Two-dimensional H₂⁺ at a bond length of 0.4 in an elliptical cavity: bounding the mean distance from a nucleus from both sides by a moment bootstrap

An electron moves in the xz plane around two fixed nuclei on the z axis: A, of charge 1, at z = −0.2, and B, of charge 1, at z = 0.2. Its distances are a from A and b from B. A hard wall confines it to a + b ≤ 2. E is the ground-state energy. In atomic units, without the constant Coulomb energy between A and B,
  H = −∇²/2 + V, with V = −1/a − 1/b.
Take it as known from a trial state that E ≤ −4.95389. The trial state's other means are not bounds, however. The task is to bound the mean distance from a nucleus in the exact state, without a basis set.

Use the elliptic coordinates λ = 5(a + b)/2 and μ = 5(a − b)/2, and let p = λ² − μ², so that 1 ≤ λ ≤ 5, −1 ≤ μ ≤ 1 and V = −10λ/p. The lowest state is unique and has no nodes, so it is a function of λ and μ that is even in μ. With Δ = ∇²,
  |∇λ|² = 25(λ² − 1)/p, |∇μ|² = 25(1 − μ²)/p, ∇λ·∇μ = 0, Δλ = 25λ/p, Δμ = −25μ/p.
The quantity to bound is the mean of O = λ/5. In the trial state, which comes from a large variational calculation, this mean is about 0.365 (computed).

Let ψ be the lowest state, ⟨X⟩ the mean of X with weight |ψ|², and g = ∇ ln ψ. For any function f, ⟨f(H − E)⟩ = 0, which after integrating by parts reads
  ⟨f|g|²/2 + f(V − E) − Δf/4⟩ = 0.
For any vector field Y, integrating by parts gives
  ⟨Y·g + div Y/2⟩ = 0,
where div(h∇v) = ∇h·∇v + hΔv. Here Y and ∇f must stay bounded near the charges, have no jumps, and grow at most like a power, so that no boundary term is left. The bootstrap keeps a few of these identities, forgets that they come from a wave function, and allows any probability distribution of the configuration and of g that satisfies them. The bound is the most extreme mean of any allowed distribution. An identity that this distribution already satisfies can't improve it alone. One that it violates may not either, if other distributions tie with it. To prove a bound, add the identities with multipliers, so that f and Y become sums. Completing the square in g gives
  ⟨f(V − E) − Δf/4 + div Y/2 − |Y|²/(2f)⟩ ≤ 0, provided that f ≥ 0.
As f ≥ 0, this stays true with E raised to −4.95389. Call the function in these brackets U. Then if O + U ≥ C everywhere, ⟨O⟩ ≥ C, and if O − U ≤ C everywhere, ⟨O⟩ ≤ C. “Proved” means that this was verified rigorously for all configurations by Bernstein subdivision. Proved bounds are rounded outwards. Limits are for ε → 0⁺, and a vanishing probability can still add to a mean that is large there. The distributions are rounded, so they meet even the kept identities only to within about 3% of their terms.

Each round scans a list of 26 simple identities for single additions, taking each f with its matching Y. It also looks for groups, by adding all the identities up to some degree and, if they gain, dropping the least useful in turn. It sets aside additions that gain too little, are numerically doubtful, or would bring more than 6 new identities or 14 in all. Of the rest it keeps the one with the largest estimate of ln(old gap/new gap)/(n + 1), even if another has a better bound. Here n is the number of identities added, and the gap is to the trial state's mean of O. Any other additions shown are picked afterwards, and only if their bounds are worse and don't nearly tie. The tests on the distributions also come afterwards, and play no part in the choice.

First the lower bound. Start with (1) and (2):
  (1) f = 1: ⟨|g|²⟩/2 − 10⟨λ/p⟩ − E = 0.
  (2) Y = ∇λ: ⟨∇λ·g⟩ + 25⟨λ/p⟩/2 = 0.
With f = 0.004 and Y = 0.005∇λ, ⟨O⟩ ≥ 0.241 is proved.
The allowed distribution with the smallest ⟨O⟩ is about this one (computed), which no wave function has:
  probability 0.88 at λ = 1.24, μ = 1 (on the axis, 0.048 from B), with g = −1.25∇λ
  probability 0.12 at λ = 1, μ = 0 (between A and B, in the midplane), with g = −1.25∇λ

Round 1. Some of the candidate identities, tested on this distribution with E = −4.95389:
  (3) Y = μ∇μ: ⟨μ∇μ·g⟩ + 25⟨1/p⟩/2 − 25⟨μ²/p⟩ = 0.
    Here the left side is 0 + 22.0 − 40.9 ≈ −18.9.
  (4) f = λ: ⟨λ|g|²⟩/2 − 25⟨λ/p⟩/4 − 10⟨λ²/p⟩ − E⟨λ⟩ = 0.
    Here the left side is 21.3 − 13.4 − 26.4 + 6.0 ≈ −12.5.
  (5) Y = λ∇λ: ⟨λ∇λ·g⟩ + 25⟨λ²/p⟩ − 25⟨1/p⟩/2 = 0.
    Here the left side is −34.1 + 65.9 − 22.0 ≈ 9.8.
Adding identities to those kept so far would give (computed):
  (3) and (4): ⟨O⟩ ≥ 0.322
  (5): ⟨O⟩ ≥ 0.282
  (4) and (5): ⟨O⟩ ≥ 0.282
Keep (3) and (4). Leaving one of them out would give, for example (computed):
  (3) alone: ⟨O⟩ ≥ 0.265
  (4) alone: ⟨O⟩ ≥ 0.259
With f = 0.111 − 0.013λ and Y = 0.06∇λ − 0.016μ∇μ, ⟨O⟩ ≥ 0.32 is proved.
The allowed distribution with the smallest ⟨O⟩ is about this one (computed), which no wave function has:
  probability 0.933 at λ = 1.37, μ = 0.74 (0.13 from B), with g = −0.644∇λ + 0.13∇μ
  probability 0.067 at λ = 5, μ = 1 (at the wall, on the axis, 0.80 from B), with g = −1.3∇λ + 0.35∇μ

Round 2. Some of the candidate identities, tested on this distribution with E = −4.95389:
  (6) Y = μ²∇λ: ⟨μ²∇λ·g⟩ + 25⟨λμ²/p⟩/2 = 0.
    Here the left side is −7.60 + 6.76 ≈ −0.84.
  (7) Y = λ²∇λ: ⟨λ²∇λ·g⟩ + 75⟨λ³/p⟩/2 − 25⟨λ/p⟩ = 0.
    Here the left side is −73.0 + 80.8 − 24.4 ≈ −16.6.
  (5) as above.
    Here the left side is −24.5 + 34.7 − 8.8 ≈ 1.4.
Adding identities to those kept so far would give (computed):
  (6): ⟨O⟩ ≥ 0.323
  (7): ⟨O⟩ ≥ 0.353
  (5): ⟨O⟩ ≥ 0.325
Keep (7). With f = 0.17273 − 0.032λ and Y = (0.078 − 0.0022λ²)∇λ − 0.022μ∇μ, ⟨O⟩ ≥ 0.3529 is proved.
The allowed distribution with the smallest ⟨O⟩ is about this one (computed), which no wave function has:
  probability 0.514 at λ = 1.18, μ = 0.69 (0.098 from B), with g = −0.555∇λ + 0.11∇μ
  probability 0.47 at λ = 2.3, μ = 0.93 (0.27 from B), with g = −0.669∇λ + 0.206∇μ
  probability 0.016 at λ = 5, μ = 1 (at the wall, on the axis, 0.80 from B), with g = −1.81∇λ + 1.73∇μ

Round 3. Some of the candidate identities, tested on this distribution with E = −4.95389:
  (8) f = μ⁴: ⟨μ⁴|g|²⟩/2 − 75⟨μ²/p⟩ + 100⟨μ⁴/p⟩ − 10⟨λμ⁴/p⟩ − E⟨μ⁴⟩ = 0.
    Here the left side is 2.8 − 27.0 + 20.7 − 3.4 + 2.4 ≈ −4.5.
  (5) as above.
    Here the left side is −24.8 + 34.0 − 8.3 ≈ 0.9.
  (9) Y = μ⁴∇λ: ⟨μ⁴∇λ·g⟩ + 25⟨λμ⁴/p⟩/2 = 0.
    Here the left side is −7.12 + 4.20 ≈ −2.92.
  (10) Y = λμ²∇λ: ⟨λμ²∇λ·g⟩ + 25⟨λ²μ²/p⟩ − 25⟨μ²/p⟩/2 = 0.
    Here the left side is −20.5 + 21.9 − 4.5 ≈ −3.1.
Adding identities to those kept so far would give (computed):
  (5): ⟨O⟩ ≥ 0.3539
  (8) and (9): ⟨O⟩ ≥ 0.3569
  (10): no gain (meaning under about 1% of what is left to gain)
Keep (8) and (9). Leaving one of them out would give, for example (computed):
  (8) alone: ⟨O⟩ ≥ 0.3544
  (9) alone: ⟨O⟩ ≥ 0.3541
With f = 0.17304 − 0.032λ − 0.0004μ⁴ and Y = (0.0783 − 0.0022λ² − 0.0009μ⁴)∇λ − 0.0226μ∇μ, ⟨O⟩ ≥ 0.3567 is proved.
The allowed distribution with the smallest ⟨O⟩ is about this one (computed), which no wave function has:
  probability 0.464 at λ = 2.36, μ = 0.77 (0.32 from B), with g = −0.675∇λ + 0.18∇μ
  probability 0.22 at λ = 1.28, μ = 0.89 (0.078 from B), with g = −0.562∇λ + 0.15∇μ
  probability 0.2 at λ = 1, μ = 0 (between A and B, in the midplane), with g = −0.54∇λ
  probability 0.1 at λ = 1.3, μ = 0.9 (0.080 from B), with g = −0.564∇λ + 0.16∇μ
  probability 0.016 at λ = 5, μ = 0.56 (at the wall, 0.89 from B), with g = −1.79∇λ + 0.973∇μ

Round 4. Some of the candidate identities, tested on this distribution with E = −4.95389:
  (5) as above.
    Here the left side is −24.9 + 33.8 − 8.3 ≈ 0.6.
  (11) f = λ³: ⟨λ³|g|²⟩/2 + 75⟨λ/p⟩/2 − 225⟨λ³/p⟩/4 − 10⟨λ⁴/p⟩ − E⟨λ³⟩ = 0.
    Here the left side is 113 + 34 − 129 − 45 + 44 ≈ 17.
  (12) Y = λ³∇λ: ⟨λ³∇λ·g⟩ + 50⟨λ⁴/p⟩ − 75⟨λ²/p⟩/2 = 0.
    Here the left side is −189 + 226 − 51 ≈ −14.
  (13) f = λ²: ⟨λ²|g|²⟩/2 + 25⟨1/p⟩/2 − 25⟨λ²/p⟩ − 10⟨λ³/p⟩ − E⟨λ²⟩ = 0.
    Here the left side is 30.9 + 8.3 − 33.8 − 23.0 + 18.4 ≈ 0.8.
  (14) Y = λμ∇μ: ⟨λμ∇μ·g⟩ + 25⟨λ/p⟩/2 − 25⟨λμ²/p⟩ = 0.
    Here the left side is 0.7 + 11.3 − 12.9 ≈ −0.9.
Adding identities to those kept so far would give (computed):
  (5): ⟨O⟩ ≥ 0.3577
  (11) and (12): ⟨O⟩ ≥ 0.3589
  (13): ⟨O⟩ ≥ 0.3585
  (13) and (14): ⟨O⟩ ≥ 0.3598
  (14): ⟨O⟩ ≥ 0.3578
Keep (13) and (14). With f = 0.13603 − 0.0326λ + 0.0015λ² − 0.0003μ⁴ and Y = (0.0565 − 0.0014λ² − 0.0001μ⁴)∇λ + (−0.0121μ − 0.0025λμ)∇μ, ⟨O⟩ ≥ 0.3596 is proved.

Now the upper bound. Start with (1) and (2).
These alone give nothing beyond the range of O itself (computed).

Round 1. Some of the candidate identities:
  (15) f = μ²: ⟨μ²|g|²⟩/2 − 25⟨1/p⟩/2 + 25⟨μ²/p⟩ − 10⟨λμ²/p⟩ − E⟨μ²⟩ = 0.
Adding identities to those kept so far would give (computed):
  (5): ⟨O⟩ ≤ 0.87
  (4) and (5): ⟨O⟩ ≤ 0.68
  (3) and (4): ⟨O⟩ ≤ 0.51
  (6) and (15): ⟨O⟩ ≤ 0.80
Keep (3) and (4). Leaving one of them out would give, for example (computed):
  (4) alone: ⟨O⟩ ≤ 0.68
  (3) alone: ⟨O⟩ ≤ 0.80
With f = 0.042 + 0.03λ and Y = 0.05∇λ − 0.026μ∇μ, ⟨O⟩ ≤ 0.515 is proved.
The allowed distribution with the largest ⟨O⟩ is about this one (computed), which no wave function has:
  probability 0.68 at λ = 1.4, μ = 0.76 (0.13 from B), with g = −0.595∇λ + 0.235∇μ
  probability 0.32 at λ = 5, μ = 0 (at the wall, in the midplane), with g = −0.26∇λ

Round 2. Some of the candidate identities, tested on this distribution with E = −4.95389:
  (13) as above.
    Here the left side is 10.9 + 6.3 − 32.1 − 29.5 + 46.2 ≈ 1.8.
  (7) as above.
    Here the left side is −64 + 111 − 19 ≈ 28.
  (15) as above.
    Here the left side is 1.29 − 6.31 + 7.10 − 3.98 + 1.95 ≈ 0.05.
  (6) as above.
    Here the left side is −4.06 + 4.97 ≈ 0.91.
  (5) as above.
    Here the left side is −19.8 + 32.1 − 6.3 ≈ 6.0.
Adding identities to those kept so far would give (computed):
  (7) and (13): ⟨O⟩ ≤ 0.445
  (6) and (15): ⟨O⟩ ≤ 0.503
  (5): ⟨O⟩ ≤ 0.478
  (6): no gain
Keep (7) and (13). Leaving one of them out would give, for example (computed):
  (7) alone: ⟨O⟩ ≤ 0.489
  (13) alone: ⟨O⟩ ≤ 0.504
With f = 0.003 + 0.01λ + 0.008λ² and Y = (0.013 + 0.005λ²)∇λ − 0.013μ∇μ, ⟨O⟩ ≤ 0.447 is proved.
One more round was tried, but did not end in a better proved bound.

Together, 0.3596 ≤ ⟨O⟩ ≤ 0.447.